The one-dimensional soft-Coulomb model of Li–H

Four electrons on a continuous line repel by w(r) = 1/√(r² + 1), in atomic units. Fixed nuclei of charges 3 and 1 at x = −1.5 and 1.5 attract each with v(x) = −3/√((x + 1.5)² + 1) − 1/√((x − 1.5)² + 1). E is the lowest singlet. Nuclear repulsion is not included.

Bounds, including those on v, orbital energies and Onsager's cost, are rounded outwards (lower ones down, upper ones up). Gaps and the percentage recovered come from the printed numbers.

Cutting the line at ±15 with Neumann conditions can only lower E, and v ≥ −0.283 outside. With one, two, three or four electrons out there, their repulsion dropped and the rest bounded as below, the energy is at least −5.521 − 0.283 = −5.804, −4.588 − 2 × 0.283 = −5.154, −2.675 − 3 × 0.283 = −3.524 or −4 × 0.283 = −1.132. So a lower bound for |x| < 15 holds on the whole line, up to −5.804.

At the nuclei, v(−1.5) = −3 − 1/√10 = −3.316 and v(1.5) = −3/√10 − 1 = −1.949. Inside the cuts, orbitals 1 to 6 have energies of at least −2.675, −1.831, −1.411, −1.004, −0.736, −0.561. Dropping w gives E ≥ −2 × 2.675 − 2 × 1.831 = −9.012.

Onsager: w is positive definite, so the four electrons with countercharges 2.1 and 1 at −1.5 and 1.5 have energy ≥ 0, self-terms included. In place of their repulsion, v becomes −0.9/√((x + 1.5)² + 1), at a cost of ½(4 + 2.1² + 1²)w(0) + 2.1w(3) ≤ 5.370. The new levels inside the cuts give E ≥ −2 × 0.593 − 2 × 0.234 − 5.370 = −7.024, recovering 64% of w's effect (about 3.12).

A preliminary trial state gives E ≤ −5.88. Bazley's inequality w ≥ P[P(w + c)⁻¹P]⁻¹P − c holds for any projection P and shift c > 0. If P keeps the orbital products with energy under the cutoff −5.88 + 6c, all others stay at or above −5.88, and a finite matrix gives the bound. Projected singly, the pairs in the orbitals (1,1,2,2), even or odd under exchange, would trade means for harmonic means:
pair | number | ⟨w⟩ | 1/⟨1/(w + 0.15)⟩ − 0.15
(1,1) even | 1 | 0.784 | 0.739
(1,2) odd | 3 | 0.558 − 0.077 ≈ 0.481 | 0.440
(1,2) even | 1 | 0.558 + 0.077 ≈ 0.635 | 0.556
(2,2) even | 1 | 0.587 | 0.487
First order is about −9.012 + 0.784 + 3 × 0.481 + 0.635 + 0.587 ≈ −5.563. The cutoff −4.98 keeps 357 singlets and gives −5.903. The best trial state's main configurations in the first eight orbitals have these uncertified weights.
orbitals | energy | in that matrix's lowest state | in the best trial state
(1,1,2,2) | −2 × 2.675 − 2 × 1.831 = −9.012 | 0.5871 | 0.5844
(1,1,2,4) | −2 × 2.675 − 1.831 − 1.004 = −8.185 | 0.2109 | 0.2115
(1,1,2,3) | −2 × 2.675 − 1.831 − 1.411 = −8.592 | 0.1198 | 0.1198
(1,2,2,3) | −2.675 − 2 × 1.831 − 1.411 = −7.748 | 0.0283 | 0.0288
(1,1,3,3) | −2 × 2.675 − 2 × 1.411 = −8.172 | 0.0117 | 0.0115
(1,1,3,4) | −2 × 2.675 − 1.411 − 1.004 = −7.765 | 0.0082 | 0.0084
(1,1,2,6) | −2 × 2.675 − 1.831 − 0.561 = −7.742 | 0.0061 | 0.0061
all others | – | 0.0279 | 0.0295

Rayleigh–Ritz with walls at ±15 gives upper bounds, and gaps are relative to w's effect, 3.12.
c | cutoff | Neumann states | lower | upper | gap | time
0.15 | −4.98 | 357 | −5.9029 | −5.8934 | 0.30% | 0.21 s
0.3 | −4.08 | 885 | −5.8984 | −5.8940 | 0.14% | 0.61 s
At the fixed cutoff −4.98, c = 0.0075 gives −5.9061, c = 0.075 gives −5.9043, c = 0.15 gives −5.9029 and c = 0.165 gives only the omitted states' −4.98 − 6 × 0.165 = −5.97. Altogether −5.8984 ≤ E ≤ −5.8940.

Moving the two nuclei gives:
distance | nuclear repulsion | that plus E
2 | 3w(2) = 1.3416 | [−4.8905, −4.8826]
2.5 | 3w(2.5) = 1.1142 | [−4.9414, −4.9339]
3 | 3w(3) = 0.94868 | [−4.9498, −4.9453]
3.5 | 3w(3.5) = 0.8242 | [−4.9458, −4.9386]
4.5 | 3w(4.5) = 0.6508 | [−4.9208, −4.9132]
So along this path the total has a local minimum between 2.5 and 4.5.